Certified correlations of the spin-½ Heisenberg diamond chain

Each cell n ∈ ℤ has spins aₙ, bₙ and cₙ of length ½ (ħ = 1), and

H = Σₙ [aₙ·bₙ + aₙ·cₙ + bₙ·aₙ₊₁ + cₙ·aₙ₊₁ + 0.5 bₙ·cₙ].

Bound the mean of O = cₙ·bₙ₊₁, averaged over n, in every ground state, and then other correlations.

Bounds, including those on probabilities, are rounded outwards (lower ones down, upper ones up). Widths and probabilities come from the printed bounds.

The spectrum of O runs from −0.75 to 0.25. A matrix-product state of bond dimension χ = 32 has energy at most U = −1.329 per cell. A ground state of H is a trial state for H + tΣₙO, so if that operator's energy is at least L(t), then t⟨O⟩ ≥ L(t) − U.

For t = 0.25, that operator is the sum of the translates of

K = a₂·b₂ + a₂·c₂ + b₁·a₂ + c₁·a₂ + 0.25 b₁·c₁ + 0.25 b₂·c₂ + 0.25 c₁·b₂.

The sectors of K begin at −1.239 for total spin ½, −1.3125 for 3/2 and 1.1875 for 5/2. So ⟨O⟩ ≥ (−1.3125 + 1.329)/0.25 ≥ 0.066.

Averaged over translations, any state's density matrix on the consecutive sites b₁, c₁, a₂, b₂, c₂, a₃, b₃, c₃, a₄, b₄, c₄ (written b₁…c₄) has equal marginals on its first and last eight spins. Minimizing the energy over all such matrices, at round values of t picked with hindsight from the optimization below, gives:

t | L(t) | ⟨O⟩
−1 | −1.558 | ≤ 0.229
−0.5 | −1.443 | ≤ 0.228
−0.2 | −1.3751 | ≤ 0.231
0.2 | −1.2884 | ≥ 0.203
0.5 | −1.284 | ≥ 0.090
1 | −1.461 | ≥ −0.132

With t optimized for each side, and shown rounded, the interval closes as follows. Each row rests on separate certificates, which are not printed. At infinite t, H drops out, which leaves a bound on O alone, such as an end of its spectrum. Widths are fractions of the operator's spectral range.

best cluster tried of each length, by L(0) | L(0) | best t (lower, upper) | ⟨O⟩ | width | time
b₁…c₂ | −1.37501 | 0.333, −∞ | 0.111 to 0.25 | 14% | 0.06 s
a₁…c₂ | −1.37501 | 0.333, −∞ | 0.111 to 0.25 | 14% | 0.08 s
b₁…b₃ | −1.360 | 0.325, −12 | 0.124 to 0.25 | 13% | 0.1 s
b₁…c₃ | −1.351 | 0.351, −4.6 | 0.167 to 0.247 | 8.0% | 0.2 s
a₁…c₃ | −1.3376 | 0.33, −1.4 | 0.193 to 0.239 | 4.6% | 0.3 s
b₁…b₄ | −1.3326 | 0.31, −0.68 | 0.200 to 0.231 | 3.1% | 0.9 s
b₁…c₄ | −1.3312 | 0.32, −0.48 | 0.205 to 0.227 | 2.2% | 4 s

Without any U, b₁…c₄ allows −0.75 to 0.25; with U = −0.87499 (χ = 1), −0.543 to 0.25; with U = −1.224 (χ = 2), −0.091 to 0.25.

The same method bounds other means. The last two columns, from the density matrix that gives L(0) and from the trial state, are uncertified.

operator | spectral range | proved on b₁…c₄ | width | at L(0) | trial state
aₙ·bₙ | 1 | −0.397 to −0.331 | 6.6% | −0.364 | −0.364
bₙ·cₙ | 1 | 0.2447 to 0.25 | 0.53% | 0.2500 | 0.2500
cₙ·bₙ₊₁ | 1 | 0.205 to 0.227 | 2.2% | 0.217 | 0.214
aₙ·aₙ₊₁ | 1 | 0.173 to 0.200 | 2.7% | 0.186 | 0.183
aₙ·bₙ₊₁ | 1 | −0.194 to −0.134 | 6.0% | −0.164 | −0.157
cₙ·bₙ₊₂ | 1 | 0.157 to 0.202 | 4.5% | 0.183 | 0.173
aₙ·aₙ₊₂ | 1 | 0.079 to 0.155 | 7.6% | 0.122 | 0.110
aₙ·bₙ₊₂ | 1 | −0.195 to −0.077 | 12% | −0.146 | −0.127
cₙ·bₙ₊₃ | 1 | 0.114 to 0.227 | 11% | 0.208 | 0.162

These averages over n have consequences. The spins aₙ and bₙ are entangled for at least some n, as −0.331 < −0.25, the limit for separable states, and form a singlet with mean probability 58.1 to 64.7%. The term 0.5 bₙ·cₙ has a positive mean energy, at least 0.122.